Positive operators on three qubits: is AB + BA ≥ 0?

X, Y, Z are Pauli matrices, and a string is a product of them. Show that A and B are nonnegative, and decide whether AB + BA ≥ 0, as it would be for numbers.
  (a) A = 4 − X₃ + X₂X₃ + 2Z₂X₃; B = 7 − 4X₂ − 2Z₃ − Z₁Z₃
  (b) A = 5 + 2X₃ − X₂X₃ − 2Z₂X₃; B = 9 + 4X₂ − 4Z₃ + Z₁Z₃
  (c) A = 8 + 3X₃ − 4X₂X₃ + 2Z₂X₃; B = 7 − 3X₂ − 2Z₃ + Z₁Z₃
  (d) A = 6 − 2X₃ + 3X₂X₃ + Z₂X₃; B = 7 − 3X₂ + 3Z₃ − Z₁Z₃

Bounds are rounded outwards (lower ones down, upper ones up).

(a) A sum Σ aP of mutually anticommuting strings squares to Σ a², so it is at least −√(Σ a²). Splitting the terms into such groups,
  X₂X₃ + 2Z₂X₃ ≥ −√(1 + 4) = −√5
  −X₃ ≥ −1
and A ≥ 3 − √5 ≥ 0.76. Likewise
  −4X₂ − 2Z₃ − Z₁Z₃ ≥ −7 (term by term)
and B ≥ 0. If A and B commuted, that would settle it. But AB − BA = −4iY₃ − 2iZ₁Y₃ + 4iX₂Y₃ + 2iZ₁X₂Y₃ − 16iY₂X₃ + 8iZ₂Y₃ + 4iZ₁Z₂Y₃.

Anticommuting pairs drop out of the symmetric product: AB + BA = 56 + 22X₂X₃ − 22X₃ + 28Z₂X₃ − 32X₂ − 16Z₃ − 8Z₁Z₃. The question is whether M = AB + BA = 56 + 2H is nonnegative, where H = 11X₂X₃ − 11X₃ + 14Z₂X₃ − 16X₂ − 8Z₃ − 4Z₁Z₃.

Take the state (unnormalized, with Z = 1 on ↑):
  4|↑↑↑⟩ − |↑↑↓⟩ + 6|↑↓↑⟩ + 2|↑↓↓⟩ on sites 1, 2 and 3, with ⟨X₂⟩ = 44/57, ⟨X₃⟩ = 16/57, ⟨Z₃⟩ = ⟨Z₁Z₃⟩ = 47/57, ⟨X₂X₃⟩ = 4/57, ⟨Z₂X₃⟩ = −32/57
This gives ⟨H⟩ = 11·(4/57) − 11·(16/57) + 14·(−32/57) − 16·(44/57) − 8·(47/57) − 4·(47/57) = −616/19 ≤ −32.4210. Then ⟨M⟩ = 56 + 2·(−616/19) = −168/19 ≤ −8.8421, so the inequality is false. M's least eigenvalue (uncertified) is about −8.894.

(b) Grouping the terms,
  −X₂X₃ − 2Z₂X₃ ≥ −√(1 + 4) = −√5
  2X₃ ≥ −2
and A ≥ 3 − √5 ≥ 0.76. Likewise
  4X₂ − 4Z₃ + Z₁Z₃ ≥ −9 (term by term)
and B ≥ 0. But AB − BA = 16iY₃ − 4iZ₁Y₃ − 8iX₂Y₃ + 2iZ₁X₂Y₃ − 16iY₂X₃ − 16iZ₂Y₃ + 4iZ₁Z₂Y₃.

Now AB + BA = 90 − 2X₂X₃ + 28X₃ − 36Z₂X₃ + 40X₂ − 40Z₃ + 10Z₁Z₃. The question is whether M = AB + BA = 90 + 2H is nonnegative, where H = −X₂X₃ + 14X₃ − 18Z₂X₃ + 20X₂ − 20Z₃ + 5Z₁Z₃.

Take the state:
  5|↓↑↑⟩ − |↓↑↓⟩ − 7|↓↓↑⟩ + 3|↓↓↓⟩ on sites 1, 2 and 3, with ⟨X₂⟩ = −19/21, ⟨X₃⟩ = −13/21, ⟨Z₃⟩ = 16/21, ⟨Z₁Z₃⟩ = −16/21, ⟨X₂X₃⟩ = 11/21, ⟨Z₂X₃⟩ = 8/21
This gives ⟨H⟩ = −11/21 + 14·(−13/21) − 18·(8/21) + 20·(−19/21) − 20·(16/21) + 5·(−16/21) = −1117/21 ≤ −53.1904. Then ⟨M⟩ = 90 + 2·(−1117/21) = −344/21 ≤ −16.3809, so the inequality is false. M's least eigenvalue is about −16.692.

(c) Grouping the terms,
  −4X₂X₃ + 2Z₂X₃ ≥ −√(16 + 4) = −2√5
  3X₃ ≥ −3
and A ≥ 5 − 2√5 ≥ 0.52. Likewise
  −3X₂ − 2Z₃ + Z₁Z₃ ≥ −6 (term by term)
and B ≥ 1. But AB − BA = 12iY₃ − 6iZ₁Y₃ − 16iX₂Y₃ + 8iZ₁X₂Y₃ − 12iY₂X₃ + 8iZ₂Y₃ − 4iZ₁Z₂Y₃.

Now AB + BA = 112 − 74X₂X₃ + 66X₃ + 28Z₂X₃ − 48X₂ − 32Z₃ + 16Z₁Z₃. The question is whether M = AB + BA = 112 + 2H is nonnegative, where H = −37X₂X₃ + 33X₃ + 14Z₂X₃ − 24X₂ − 16Z₃ + 8Z₁Z₃.

Take the state:
  6|↓↑↑⟩ − 3|↓↑↓⟩ + 2|↓↓↓⟩ on sites 1, 2 and 3, with ⟨X₂⟩ = −12/49, ⟨X₃⟩ = ⟨Z₂X₃⟩ = −36/49, ⟨Z₃⟩ = 23/49, ⟨Z₁Z₃⟩ = −23/49, ⟨X₂X₃⟩ = 24/49
This gives ⟨H⟩ = −37·(24/49) + 33·(−36/49) + 14·(−36/49) − 24·(−12/49) − 16·(23/49) + 8·(−23/49) = −2844/49 ≤ −58.0408. Then ⟨M⟩ = 112 + 2·(−2844/49) = −200/49 ≤ −4.0816, so the inequality is false. M's least eigenvalue is about −4.226.

(d) Grouping the terms,
  3X₂X₃ + Z₂X₃ ≥ −√(9 + 1) = −√10
  −2X₃ ≥ −2
and A ≥ 4 − √10 ≥ 0.83. Likewise
  −3X₂ + 3Z₃ − Z₁Z₃ ≥ −7 (term by term)
and B ≥ 0. But AB − BA = 12iY₃ − 4iZ₁Y₃ − 18iX₂Y₃ + 6iZ₁X₂Y₃ − 6iY₂X₃ − 6iZ₂Y₃ + 2iZ₁Z₂Y₃.

Now AB + BA = 84 + 54X₂X₃ − 46X₃ + 14Z₂X₃ − 36X₂ + 36Z₃ − 12Z₁Z₃. The question is whether M = AB + BA = 84 + 2H is nonnegative, where H = 27X₂X₃ − 23X₃ + 7Z₂X₃ − 18X₂ + 18Z₃ − 6Z₁Z₃.

Take the state:
  |↓↑↑⟩ − 2|↓↑↓⟩ − |↓↓↑⟩ − 5|↓↓↓⟩ on sites 1, 2 and 3, with ⟨X₂⟩ = 18/31, ⟨X₃⟩ = 6/31, ⟨Z₃⟩ = −27/31, ⟨Z₁Z₃⟩ = 27/31, ⟨X₂X₃⟩ = −6/31, ⟨Z₂X₃⟩ = −14/31
This gives ⟨H⟩ = 27·(−6/31) − 23·(6/31) + 7·(−14/31) − 18·(18/31) + 18·(−27/31) − 6·(27/31) = −1370/31 ≤ −44.1935. Then ⟨M⟩ = 84 + 2·(−1370/31) = −136/31 ≤ −4.3870, so the inequality is false. M's least eigenvalue is about −4.679.